Raising a lower bound one three-body moment at a time: two Ge–C π bonds of the molecule [CH2]=[Ge]=[CH2]

The molecule C₂H₄Ge (SMILES [CH2]=[Ge]=[CH2], with its heavy atoms numbered from the left). Bond lengths in Å: C1–Ge, Ge–C3 1.85. We keep 4 electrons in 4 atom-centred combinations of RHF/def2-SVP orbitals, and freeze the other 44. They are 1 = p(C1), 2 = p(Ge), 3 = p′(Ge), 4 = p(C3).

Let a_p and b_p remove an up and a down electron from orbital p, and E_pq = a_p†a_q + b_p†b_q. Then H = Σ h_pq E_pq + ½ Σ (pq|rs) (E_pq E_rs − δ_qr E_ps) is defined by these rounded integrals, with h_pq = h_qp and (pq|rs) = (qp|rs) = (rs|pq). Any others are set to zero. That can drop small repulsion integrals, apart from their mean field, which we add to h. With that and the rounding, this H is only a model of the active space. Energies are in millihartree.
h11 = −1033, h22 = −1027, h33 = −1027, h44 = −1034, h12 = −90, h13 = 7, h14 = 4, h23 = 41, h24 = 7, h34 = −90
(11|11) = 571, (11|22) = 253, (11|33) = 225, (11|44) = 164, (22|22) = 383, (22|33) = 320, (22|44) = 225, (33|33) = 383, (33|44) = 253, (44|44) = 570
(12|12) = 6, (13|13) = 3, (23|23) = 24, (24|24) = 4, (34|34) = 6
(11|12) = −8, (11|13) = −4, (11|14) = −4, (11|23) = 4, (11|34) = −8, (22|13) = 3, (22|14) = −3, (22|23) = −7, (22|24) = −4, (22|34) = −5, (33|12) = −5, (33|13) = −4, (33|14) = −3, (33|23) = −7, (33|24) = 3, (44|12) = −8, (44|14) = −4, (44|23) = 4, (44|24) = −4, (44|34) = −8
(13|24) = −2

E₀ is the lowest energy of this finite-basis H for N↑ = 2 up and N↓ = 2 down electrons. Write u_p = a_p†a_p and d_p = b_p†b_p for the occupations. ⟨H⟩ is linear in the moments, the expectation values of normal-ordered products, which make up the reduced density matrices (RDMs). As H is real, we can take the state to be real, so that a product and its adjoint have the same moment. We also average every state over exchanging up and down, so that ⟨d1⟩ = ⟨u1⟩ and so on. Minimizing ⟨H⟩ over all values of the moments that meet a chosen set of necessary conditions is a semidefinite program, and gives a lower bound (the variational 2-RDM method, or bootstrap).

The N-representability conditions that we impose are:
- Sum rules: ⟨(N↑ − 2)X⟩ = ⟨(N↓ − 2)X⟩ = 0, where X is 1, a_p†a_q or b_p†b_q.
- Products of occupations have the moments of some probability distribution over determinants. Any other moment has the box bounds ±0.5.
- The square O†O has ⟨O†O⟩ ≥ 0 for every real combination O of the operators in a chosen basis, so that their moment matrix ⟨A†B⟩ is positive semidefinite. It has a block for each way of changing N↑ and N↓, up to exchanging them: a†a (with b†b and 1), a†b, aa, ba, a†a†, a†b†, a and a†. Complete blocks give the P (pair), Q (hole pair) and G (particle–hole) conditions.

This H is small enough to diagonalize, so we do that first. To make a trial state, we take the main kets of the exact lowest state, and optimize and round their amplitudes. This trial state, which we don't normalize, gives an upper bound. In its kets, pq creates the singlet pair a_p†b_q† + a_q†b_p†, and pp creates a_p†b_p†.
ψ = 50|12 34⟩ + 38|11 34⟩ + 38|12 44⟩ + 27|11 44⟩ + 24|12 33⟩ + 24|22 34⟩ + 20|11 33⟩ + 20|22 44⟩ + 11|22 33⟩ + 9|14 22⟩ + 9|14 33⟩ − 8|13 44⟩ − 7|11 24⟩ − 4|11 23⟩ + 4|13 22⟩ − 4|23 44⟩ + 4|24 33⟩
Its energy is U ≈ −2959.312, and its correlation energy, counted from the determinant of its most occupied natural orbitals, is 52. The orbitals hold 1.12, 0.88, 0.88 and 1.12 electrons. By the gap we mean U minus the lower bound, and by a gain or loss a rise or fall of the lower bound.

Let T be a product that moves one or two electrons, and let Π project on a pattern of occupations of some spin orbitals that T leaves alone, its spectators. The Cauchy–Schwarz inequality gives |⟨ΠT⟩| ≤ √(⟨ΠT†T⟩⟨ΠTT†⟩), which is the condition from a 2×2 moment matrix. For T = a1†a2, say, T†T = u2(1 − u1) and TT† = u1(1 − u2). So the right side has the probabilities of the determinants that ΠT acts on and leads to, and our distribution gives both. With one spectator for a T that moves two electrons, or two for a T that moves one, the left sides for all the patterns share a single new three-body moment z: the average of T times the spectators' occupations. Each confines z to an interval, and if the intervals don't meet, the minimizer is ruled out.

We start with these operators in the basis:
Complete blocks: a†a†, a†b†
We also impose all these inequalities whose left sides have only one- and two-body moments: those with no spectator, and with one for a T that moves one electron, leaving out any whose ΠT vanishes on every determinant. The bound is then −2978.57.

At each step we add one three-body moment with its inequalities. A candidate's conflict is the highest lower end of its intervals minus the lowest upper end, which is never positive in a true state. We work it out for every new moment whose patterns can all occur. Where it is positive, we shortlist the moments with the largest conflicts, the best by a cheap score that uses ψ, and a few at random. We try each candidate by solving again, and keep the best. Those that we show or work through are picked afterwards: the winner, and a random sample of the others. Choices are made before rounding, and ties or very near ties are broken arbitrarily. Gains, losses and computed bounds follow from the rounded gaps, so a very small gain or loss shows as zero. Moments, matrix entries, weights and other diagnostics are each rounded from unrounded values, so they can disagree in the last digits, or show as zero when small. Numbers are computed in floating point unless they are called proved. Proved bounds are rounded outwards, and the windows between them come from the printed numbers, as do percentages. By the minimizer we mean the optimal moments, taken near their analytic centre if they aren't unique.

Step 1. The gap is 19.26. We try 17 candidates, and show 8.
The off-diagonal moments that lower the minimizer's energy most, relative to ψ, are ⟨a2†a3⟩ = −0.15 (−0.09 in ψ; coefficient 164 in ⟨H⟩, counting every term with this moment), ⟨a2†b3†b2a3⟩ = −0.11 (0.00 in ψ; coefficient 48 in ⟨H⟩), ⟨a2†b2†b3a3⟩ = −0.05 (0.01 in ψ; coefficient 48 in ⟨H⟩) and ⟨d4a1†a4⟩ = 0.11 (0.05 in ψ; coefficient −16 in ⟨H⟩).
The minimizer's likeliest determinants, leaving out mirror images, have these probabilities (and in ψ): u1u3d2d4 0.16 (0.12), u1u4d2d3 0.10 (0.12), u1u4d2d4 0.074 (0.071), u1u3d1d4 0.073 (0.071), u2u4d2d4 0.058 (0.020), u1u3d1d3 0.055 (0.020), u1u2d3d4 0.015 (0.0000).
(a) Take T = a1†a2 and z = ⟨u4d2T⟩. The minimizer has ⟨T⟩ = 0.422 (0.435 in ψ; coefficient −360 in ⟨H⟩), ⟨u4T⟩ = 0.270 (0.244 in ψ; coefficient −32 in ⟨H⟩) and ⟨d2T⟩ = 0.160 (0.172 in ψ; coefficient 0 in ⟨H⟩).
For u4 = 1 and d2 = 1, |z| ≤ √(0.0671 × 0.170) = 0.107.
For u4 = 1 and d2 = 0, |⟨u4T⟩ − z| ≤ √(0.237 × 0.0751) = 0.133, so 0.137 ≤ z ≤ 0.403.
For u4 = 0 and d2 = 1, |⟨d2T⟩ − z| ≤ √(0.0078 × 0.170) = 0.036, so 0.124 ≤ z ≤ 0.196.
For u4 = 0 and d2 = 0, |⟨T⟩ − ⟨u4T⟩ − ⟨d2T⟩ + z| ≤ √(0.1039 × 0.132) = 0.117, so −0.109 ≤ z ≤ 0.125.
The conflict is 0.030, and adding z gains 2.05.
(b) Take T = a1†a3 and z = ⟨d1d2T⟩. The minimizer has ⟨T⟩ = −0.029 (−0.010 in ψ; coefficient 28 in ⟨H⟩), ⟨d1T⟩ = −0.054 (−0.01 in ψ; coefficient −16 in ⟨H⟩) and ⟨d2T⟩ = −0.064 (0.00 in ψ; coefficient 12 in ⟨H⟩).
For d1 = 1 and d2 = 1, |z| ≤ √(0.016 × 0) = 0.000.
For d1 = 1 and d2 = 0, |⟨d1T⟩ − z| ≤ √(0.105 × 0.0751) = 0.089, so −0.143 ≤ z ≤ 0.035.
For d1 = 0 and d2 = 1, |⟨d2T⟩ − z| ≤ √(0.0079 × 0.174) = 0.037, so −0.101 ≤ z ≤ −0.027.
For d1 = 0 and d2 = 0, |⟨T⟩ − ⟨d1T⟩ − ⟨d2T⟩ + z| ≤ √(0.0014 × 0.015) = 0.005, so −0.094 ≤ z ≤ −0.084.
The conflict is 0.084, and adding z gains 1.31.
Other candidates:
T | spectators | conflict | gain
a1†a2 | u3, d1 | 0.032 | 2.86
a2†a3 | u1, d3 | 0.037 | 1.35
a2†a4 | u3, d3 | 0.013 | 0.08
a3†a4 | u1, d4 | 0.032 | 2.85
a1†b2†b1a4 | u3 | 0.023 | 0.11
a1†b3†b4a3 | u2 | 0.070 | 0.69
We keep T = a1†a2 with spectators u3 and d1.

Step 2. The gap is 16.40. We try 17 candidates, and show 7.
(a) Take T = a1†a3 and z = ⟨d1d2T⟩. The minimizer has ⟨T⟩ = −0.015 (−0.010 in ψ; coefficient 28 in ⟨H⟩), ⟨d1T⟩ = −0.030 (−0.005 in ψ; coefficient −16 in ⟨H⟩) and ⟨d2T⟩ = −0.073 (0.00 in ψ; coefficient 12 in ⟨H⟩).
For d1 = 1 and d2 = 1, |z| ≤ √(0.018 × 0) = 0.000.
For d1 = 1 and d2 = 0, |⟨d1T⟩ − z| ≤ √(0.151 × 0.0940) = 0.119, so −0.149 ≤ z ≤ 0.089.
For d1 = 0 and d2 = 1, |⟨d2T⟩ − z| ≤ √(0.0208 × 0.208) = 0.066, so −0.139 ≤ z ≤ −0.007.
For d1 = 0 and d2 = 0, |⟨T⟩ − ⟨d1T⟩ − ⟨d2T⟩ + z| ≤ √(0 × 0.017) = 0.000, so −0.088 ≤ z ≤ −0.088.
The conflict is 0.088, and adding z gains 0.74.
(b) Take T = a2†a3 and z = ⟨u4d2T⟩. The minimizer has ⟨T⟩ = −0.134 (−0.09 in ψ; coefficient 164 in ⟨H⟩), ⟨d2T⟩ = −0.077 (−0.04 in ψ; coefficient −28 in ⟨H⟩) and ⟨u4T⟩ = −0.067 (−0.046 in ψ; coefficient 16 in ⟨H⟩).
For u4 = 1 and d2 = 1, |z| ≤ √(0.0175 × 0.057) = 0.032.
For u4 = 1 and d2 = 0, |⟨u4T⟩ − z| ≤ √(0.00065 × 0.19) = 0.011, so −0.078 ≤ z ≤ −0.056.
For u4 = 0 and d2 = 1, |⟨d2T⟩ − z| ≤ √(0.13 × 0.00089) = 0.011, so −0.088 ≤ z ≤ −0.066.
For u4 = 0 and d2 = 0, |⟨T⟩ − ⟨d2T⟩ − ⟨u4T⟩ + z| ≤ √(0.112 × 0.0175) = 0.044, so −0.054 ≤ z ≤ 0.034.
The conflict is 0.034, and adding z gains 1.45.
Other candidates:
T | spectators | conflict | gain
a1†a3 | u2, d4 | 0.022 | 0.07
a2†a3 | u1, d3 | 0.035 | 1.66
a2†a3 | u1, d4 | 0.032 | 1.34
a2†a4 | u1, d2 | 0.057 | 0.72
a2†a4 | d3, d4 | 0.11 | 1.27
We keep T = a2†a3 with spectators u1 and d3.

Step 3. The gap is 14.74. We try 18 candidates, and show 10.
Off the diagonal, the energy is lowered most by ⟨a2†b3†b2a3⟩ = −0.09 (0.00 in ψ; coefficient 48 in ⟨H⟩), ⟨a2†a3⟩ = −0.113 (−0.089 in ψ; coefficient 164 in ⟨H⟩), ⟨a2†b2†b3a3⟩ = −0.05 (0.01 in ψ; coefficient 48 in ⟨H⟩) and ⟨d2a2†a4⟩ = 0.05 (−0.02 in ψ; coefficient −16 in ⟨H⟩).
Take T = a2†a4 and z = ⟨d1d2T⟩. The minimizer has ⟨T⟩ = −0.006 (−0.0062 in ψ; coefficient 28 in ⟨H⟩), ⟨d1T⟩ = 0.047 (0.013 in ψ; coefficient 0 in ⟨H⟩) and ⟨d2T⟩ = 0.053 (−0.02 in ψ; coefficient −16 in ⟨H⟩).
For d1 = 1 and d2 = 1, |z| ≤ √(0.0091 × 0.00070) = 0.003.
For d1 = 1 and d2 = 0, |⟨d1T⟩ − z| ≤ √(0.0928 × 0.162) = 0.123, so −0.076 ≤ z ≤ 0.170.
For d1 = 0 and d2 = 1, |⟨d2T⟩ − z| ≤ √(0.220 × 0.0247) = 0.074, so −0.021 ≤ z ≤ 0.127.
For d1 = 0 and d2 = 0, |⟨T⟩ − ⟨d1T⟩ − ⟨d2T⟩ + z| ≤ √(0 × 0.0091) = 0.000, so 0.106 ≤ z ≤ 0.106.
The conflict is 0.103, and adding z gains 0.77.
Other candidates:
T | spectators | conflict | gain
a1†a2 | d1, d3 | 0.020 | 0.34
a1†a2 | d1, d4 | 0.021 | 0.32
a1†a3 | d3, d4 | 0.067 | 0.32
a2†a4 | u1, d2 | 0.063 | 0.37
a2†a4 | u3, d3 | 0.045 | 0.32
a2†a4 | d3, d4 | 0.10 | 0.77
a1†b2†b4a3 | d1 | 0.071 | 0.27
a1†b2†b4a3 | d3 | 0.071 | 0.27
a2†b2†b4a4 | u1 | 0.00080 | 0.01
We keep T = a2†a4 with spectators d1 and d2.

Step 4. The gap is 13.97. We try 19 candidates, and show 7.
The minimizer's likeliest determinants, leaving out mirror images, have these probabilities (and in ψ): u1u4d2d3 0.13 (0.12), u1u3d2d4 0.10 (0.12), u1u3d1d4 0.084 (0.071), u1u4d2d4 0.082 (0.071), u2u4d2d4 0.033 (0.020), u1u3d2d3 0.026 (0.028), u1u3d1d3 0.024 (0.020).
(a) Take T = a1†a3 and z = ⟨d1d2T⟩. The minimizer has ⟨T⟩ = −0.008 (−0.0100 in ψ; coefficient 28 in ⟨H⟩), ⟨d1T⟩ = −0.036 (−0.005 in ψ; coefficient −16 in ⟨H⟩) and ⟨d2T⟩ = −0.082 (0.00 in ψ; coefficient 12 in ⟨H⟩).
For d1 = 1 and d2 = 1, |z| ≤ √(0.0080 × 0) = 0.000.
For d1 = 1 and d2 = 0, |⟨d1T⟩ − z| ≤ √(0.160 × 0.0951) = 0.123, so −0.159 ≤ z ≤ 0.087.
For d1 = 0 and d2 = 1, |⟨d2T⟩ − z| ≤ √(0.0229 × 0.215) = 0.070, so −0.152 ≤ z ≤ −0.012.
For d1 = 0 and d2 = 0, |⟨T⟩ − ⟨d1T⟩ − ⟨d2T⟩ + z| ≤ √(0.00014 × 0.0068) = 0.001, so −0.111 ≤ z ≤ −0.109.
The conflict is 0.109, and adding z gains 1.16.
(b) Take T = a3†a4 and z = ⟨u1d4T⟩. The minimizer has ⟨T⟩ = 0.4306 (0.435 in ψ; coefficient −360 in ⟨H⟩), ⟨u1T⟩ = 0.2435 (0.2443 in ψ; coefficient −32 in ⟨H⟩) and ⟨d4T⟩ = 0.2683 (0.264 in ψ; coefficient −32 in ⟨H⟩).
For u1 = 1 and d4 = 1, |z| ≤ √(0.09297 × 0.1951) = 0.1347.
For u1 = 1 and d4 = 0, |⟨u1T⟩ − z| ≤ √(0.2120 × 0.04989) = 0.1028, so 0.1407 ≤ z ≤ 0.3463.
For u1 = 0 and d4 = 1, |⟨d4T⟩ − z| ≤ √(0.1151 × 0.1509) = 0.1318, so 0.1365 ≤ z ≤ 0.4001.
For u1 = 0 and d4 = 0, |⟨T⟩ − ⟨u1T⟩ − ⟨d4T⟩ + z| ≤ √(0.1316 × 0.02670) = 0.0593, so 0.0219 ≤ z ≤ 0.1405.
The conflict is 0.0060, and adding z gains 0.26.
Other candidates:
T | spectators | conflict | gain
a1†a2 | d1, d3 | 0.023 | 0.39
a1†a3 | u2, d3 | 0.061 | 0.80
a1†b2†b3a2 | d1 | 0.093 | 0.92
a1†b2†b3a2 | d4 | 0.093 | 0.92
a1†b3†b4a3 | u2 | 0.068 | 0.48
We keep T = a1†a3 with spectators d1 and d2.

Step 5. The gap is 12.81. We try 19 candidates, and show 9.
Off the diagonal, the energy is lowered most by ⟨a2†b3†b2a3⟩ = −0.12 (0.00 in ψ; coefficient 48 in ⟨H⟩), ⟨a2†a3⟩ = −0.109 (−0.089 in ψ; coefficient 164 in ⟨H⟩), ⟨a2†b2†b3a3⟩ = −0.05 (0.01 in ψ; coefficient 48 in ⟨H⟩) and ⟨d4a1†a4⟩ = 0.10 (0.05 in ψ; coefficient −16 in ⟨H⟩).
Take T = a2†b3†b4a3 and z = ⟨u1T⟩. The minimizer has ⟨T⟩ = −0.089 (−0.04 in ψ; coefficient 0 in ⟨H⟩).
For u1 = 1, |z| ≤ √(0.181 × 0.0020) = 0.019.
For u1 = 0, |⟨T⟩ − z| ≤ √(0.000038 × 0.13) = 0.002, so −0.091 ≤ z ≤ −0.087.
The conflict is 0.068, and adding z gains 1.19.
Other candidates:
T | spectators | conflict | gain
a2†a4 | u1, d1 | 0.059 | 0.48
a2†a4 | u3, d1 | 0.059 | 0.48
a3†a4 | d1, d3 | 0.024 | 0.27
a3†a4 | d2, d3 | 0.026 | 0.33
a1†b2†b3a2 | d4 | 0.070 | 0.61
a2†b3†b2a3 | u4 | 0.066 | 0.68
a2†b3†b4a3 | u4 | 0.067 | 1.19
a1†b4†b2a4 | d1 | 0.0073 | 0.01
We keep T = a2†b3†b4a3 with spectator u1.

Step 6. The gap is 11.62. We try 17 candidates, and show 6.
Take T = a2†b3†b2a3 and z = ⟨u1T⟩. The minimizer has ⟨T⟩ = −0.119 (0.00 in ψ; coefficient 48 in ⟨H⟩).
For u1 = 1, |z| ≤ √(0.115 × 0.0036) = 0.020.
For u1 = 0, |⟨T⟩ − z| ≤ √(0.0036 × 0.115) = 0.020, so −0.139 ≤ z ≤ −0.099.
The conflict is 0.079, and adding z gains 0.95.
Other candidates:
T | spectators | conflict | gain
a1†a4 | u2, d2 | 0.053 | 0.29
a2†a3 | u1, d4 | 0.029 | 0.24
a3†a4 | d1, d3 | 0.023 | 0.21
a3†a4 | d1, d4 | 0.032 | 0.49
a1†b2†b3a2 | d1 | 0.066 | 0.53
We keep T = a2†b3†b2a3 with spectator u1.

Step 7. The gap is 10.67. We try 15 candidates, and show 7.
Off the diagonal, the energy is lowered most by ⟨a2†b2†b3a3⟩ = −0.05 (0.01 in ψ; coefficient 48 in ⟨H⟩), ⟨a2†a3⟩ = −0.104 (−0.089 in ψ; coefficient 164 in ⟨H⟩), ⟨a2†b3†b2a3⟩ = −0.04 (0.00 in ψ; coefficient 48 in ⟨H⟩) and ⟨d2a2†a4⟩ = 0.06 (−0.02 in ψ; coefficient −16 in ⟨H⟩).
The minimizer's likeliest determinants, leaving out mirror images, have these probabilities (and in ψ): u1u4d2d3 0.16 (0.12), u1u3d2d4 0.091 (0.12), u1u4d2d4 0.073 (0.071), u1u3d1d4 0.072 (0.071), u1u3d1d3 0.047 (0.020), u2u4d2d4 0.045 (0.020), u2u3d2d4 0.016 (0.028).
Take T = a1†a4 and z = ⟨u2d1T⟩. The minimizer has ⟨T⟩ = 0.104 (0.075 in ψ; coefficient 16 in ⟨H⟩), ⟨d1T⟩ = 0.107 (0.05 in ψ; coefficient −16 in ⟨H⟩) and ⟨u2T⟩ = 0.046 (0.036 in ψ; coefficient −12 in ⟨H⟩).
For u2 = 1 and d1 = 1, |z| ≤ √(0.17 × 0.000080) = 0.004.
For u2 = 1 and d1 = 0, |⟨u2T⟩ − z| ≤ √(0.061 × 0.0109) = 0.026, so 0.020 ≤ z ≤ 0.072.
For u2 = 0 and d1 = 1, |⟨d1T⟩ − z| ≤ √(0.0122 × 0.119) = 0.038, so 0.069 ≤ z ≤ 0.145.
For u2 = 0 and d1 = 0, |⟨T⟩ − ⟨d1T⟩ − ⟨u2T⟩ + z| ≤ √(0.0031 × 0.110) = 0.018, so 0.031 ≤ z ≤ 0.067.
The conflict is 0.065, and adding z gains 1.00.
Other candidates:
T | spectators | conflict | gain
a2†a3 | u1, d4 | 0.029 | 0.33
a2†a3 | u4, d4 | 0.029 | 0.33
a2†a4 | u1, d1 | 0.078 | 0.59
a2†a4 | u1, d2 | 0.061 | 0.51
a2†a4 | u3, d2 | 0.061 | 0.51
a3†a4 | d1, d4 | 0.028 | 0.84
We keep T = a1†a4 with spectators u2 and d1.

Step 8. The gap is 9.67. We try 19 candidates, and show 7.
(a) Take T = a1†a3 and z = ⟨u4d3T⟩. The minimizer has ⟨T⟩ = −0.005 (−0.010 in ψ; coefficient 28 in ⟨H⟩), ⟨u4T⟩ = −0.046 (−0.0446 in ψ; coefficient 0 in ⟨H⟩) and ⟨d3T⟩ = 0.025 (−0.02 in ψ; coefficient −16 in ⟨H⟩).
For u4 = 1 and d3 = 1, |z| ≤ √(0.0083 × 0.239) = 0.045.
For u4 = 1 and d3 = 0, |⟨u4T⟩ − z| ≤ √(0.0037 × 0.082) = 0.017, so −0.063 ≤ z ≤ −0.029.
For u4 = 0 and d3 = 1, |⟨d3T⟩ − z| ≤ √(0.012 × 0.0055) = 0.008, so 0.017 ≤ z ≤ 0.033.
For u4 = 0 and d3 = 0, |⟨T⟩ − ⟨u4T⟩ − ⟨d3T⟩ + z| ≤ √(0.183 × 0.0030) = 0.023, so −0.039 ≤ z ≤ 0.007.
The conflict is 0.046, and adding z gains 0.48.
(b) Take T = a1†a4 and z = ⟨u2d3T⟩. The minimizer has ⟨T⟩ = 0.091 (0.075 in ψ; coefficient 16 in ⟨H⟩), ⟨u2T⟩ = 0.041 (0.036 in ψ; coefficient −12 in ⟨H⟩) and ⟨d3T⟩ = −0.001 (0.028 in ψ; coefficient −12 in ⟨H⟩).
For u2 = 1 and d3 = 1, |z| ≤ √(0.105 × 0.0055) = 0.024.
For u2 = 1 and d3 = 0, |⟨u2T⟩ − z| ≤ √(0.126 × 0.0030) = 0.019, so 0.022 ≤ z ≤ 0.060.
For u2 = 0 and d3 = 1, |⟨d3T⟩ − z| ≤ √(0.0083 × 0.069) = 0.024, so −0.025 ≤ z ≤ 0.023.
For u2 = 0 and d3 = 0, |⟨T⟩ − ⟨u2T⟩ − ⟨d3T⟩ + z| ≤ √(0.0037 × 0.163) = 0.025, so −0.076 ≤ z ≤ −0.026.
The conflict is 0.048, and adding z gains 0.29.
Other candidates:
T | spectators | conflict | gain
a1†a2 | d1, d3 | 0.024 | 0.56
a2†a3 | u1, d4 | 0.023 | 0.19
a3†a4 | d1, d4 | 0.019 | 0.97
a3†a4 | d2, d4 | 0.013 | 1.03
a1†b2†b3a2 | d4 | 0.063 | 0.67
We keep T = a3†a4 with spectators d2 and d4.

Step 9. The gap is 8.64. We try 19 candidates, and show 9.
Off the diagonal, the energy is lowered most by ⟨a2†a3⟩ = −0.105 (−0.089 in ψ; coefficient 164 in ⟨H⟩), ⟨a2†b3†b2a3⟩ = −0.05 (0.00 in ψ; coefficient 48 in ⟨H⟩), ⟨a2†b2†b3a3⟩ = −0.04 (0.01 in ψ; coefficient 48 in ⟨H⟩) and ⟨d3a1†a3⟩ = 0.03 (−0.02 in ψ; coefficient −16 in ⟨H⟩).
(a) Take T = a3†a4 and z = ⟨u2d4T⟩. The minimizer has ⟨T⟩ = 0.4297 (0.435 in ψ; coefficient −360 in ⟨H⟩), ⟨u2T⟩ = 0.1751 (0.191 in ψ; coefficient −20 in ⟨H⟩) and ⟨d4T⟩ = 0.2674 (0.2643 in ψ; coefficient −32 in ⟨H⟩).
For u2 = 1 and d4 = 1, |z| ≤ √(0.1024 × 0.1394) = 0.1195.
For u2 = 1 and d4 = 0, |⟨u2T⟩ − z| ≤ √(0.1573 × 0.02603) = 0.0640, so 0.1111 ≤ z ≤ 0.2391.
For u2 = 0 and d4 = 1, |⟨d4T⟩ − z| ≤ √(0.1034 × 0.2089) = 0.1470, so 0.1204 ≤ z ≤ 0.4144.
For u2 = 0 and d4 = 0, |⟨T⟩ − ⟨u2T⟩ − ⟨d4T⟩ + z| ≤ √(0.1873 × 0.05094) = 0.0977, so −0.0849 ≤ z ≤ 0.1105.
The conflict is 0.0099, and adding z gains 0.18.
(b) Take T = a1†b3†b4a3 and z = ⟨u2T⟩. The minimizer has ⟨T⟩ = −0.085 (−0.01 in ψ; coefficient 0 in ⟨H⟩).
For u2 = 1, |z| ≤ √(0.137 × 0.0021) = 0.017.
For u2 = 0, |⟨T⟩ − z| ≤ √(0.00097 × 0.18) = 0.013, so −0.098 ≤ z ≤ −0.072.
The conflict is 0.055, and adding z gains 0.33.
Other candidates:
T | spectators | conflict | gain
a1†a3 | u2, d3 | 0.038 | 0.40
a1†a3 | u4, d3 | 0.038 | 0.40
a2†a3 | u1, d2 | 0.019 | 0.19
a2†a3 | u4, d2 | 0.019 | 0.19
a1†b2†b3a2 | d1 | 0.072 | 0.81
a1†b2†b3a3 | d1 | 0.020 | 0.12
a1†b4†b3a2 | u4 | 0.018 | 0.03
We keep T = a1†b2†b3a2 with spectator d1.

Step 10. The gap is 7.83. We try 16 candidates, and show 11.
The minimizer's likeliest determinants, leaving out mirror images, have these probabilities (and in ψ): u1u3d2d4 0.14 (0.12), u1u4d2d3 0.12 (0.12), u1u4d2d4 0.064 (0.071), u1u3d1d4 0.062 (0.071), u1u4d1d4 0.038 (0.036), u2u4d2d4 0.038 (0.020), u1u3d1d3 0.034 (0.020).
Take T = a1†a4 and z = ⟨u2d4T⟩. The minimizer has ⟨T⟩ = 0.099 (0.075 in ψ; coefficient 16 in ⟨H⟩), ⟨u2T⟩ = 0.047 (0.036 in ψ; coefficient −12 in ⟨H⟩) and ⟨d4T⟩ = 0.087 (0.05 in ψ; coefficient −16 in ⟨H⟩).
For u2 = 1 and d4 = 1, |z| ≤ √(0.101 × 0.0093) = 0.031.
For u2 = 1 and d4 = 0, |⟨u2T⟩ − z| ≤ √(0.156 × 0.0017) = 0.016, so 0.031 ≤ z ≤ 0.063.
For u2 = 0 and d4 = 1, |⟨d4T⟩ − z| ≤ √(0.00106 × 0.21) = 0.015, so 0.072 ≤ z ≤ 0.102.
For u2 = 0 and d4 = 0, |⟨T⟩ − ⟨u2T⟩ − ⟨d4T⟩ + z| ≤ √(0.0127 × 0.052) = 0.026, so 0.009 ≤ z ≤ 0.061.
The conflict is 0.041, and adding z gains 0.71.
Other candidates:
T | spectators | conflict | gain
a1†a2 | d1, d2 | 0.00069 | 0.03
a1†a3 | u2, d3 | 0.042 | 0.48
a1†a3 | u2, d4 | 0.052 | 0.61
a1†a3 | u4, d4 | 0.052 | 0.61
a1†a4 | u3, d4 | 0.042 | 0.71
a2†a3 | u1, d1 | 0.020 | 0.07
a2†a3 | u4, d1 | 0.020 | 0.07
a3†a4 | u1, d4 | 0.011 | 0.12
a3†a4 | u2, d4 | 0.011 | 0.12
a1†b1†b4a2 | d3 | 0.00033 | 0.00
We keep T = a1†a4 with spectators u2 and d4.

With 10 three-body moments, the bound is −2966.43 and the gap is 7.12. We stop here to keep the program small. This is what each of the earlier moments is now worth:
T | spectators | gain when added | loss if removed now
a1†a2 | u3, d1 | 2.86 | 2.06
a2†a3 | u1, d3 | 1.66 | 0.23
a2†a4 | d1, d2 | 0.77 | 1.83
a1†a3 | d1, d2 | 1.16 | 2.04
a2†b3†b4a3 | u1 | 1.19 | 0.92
a2†b3†b2a3 | u1 | 0.95 | 2.14
a1†a4 | u2, d1 | 1.00 | 0.43
a3†a4 | d2, d4 | 1.03 | 1.10
a1†b2†b3a2 | d1 | 0.81 | 0.77
Adding all the 230 other such moments whose patterns can all occur would leave a gap of 4.39.
For comparison, complete P, Q and G conditions with our distribution over determinants but none of these inequalities would leave a gap of 0.663. Adding the T1 and T2 conditions as well, ⟨O†O + OO†⟩ ≥ 0 for every cubic O, would leave 0.076.

The sum-of-squares certificate for the conditions that we chose, rounded to rational numbers and verified in exact arithmetic, proves E₀ ≥ −2966.44.

With the trial state, we have proved −2966.44 ≤ E₀ ≤ −2959.31, a window of 7.13, or 14% of ψ's correlation energy. Our earlier diagonalization gave E₀ ≈ −2959.39, so the lower bound is off by 7.05 and the upper by 0.08.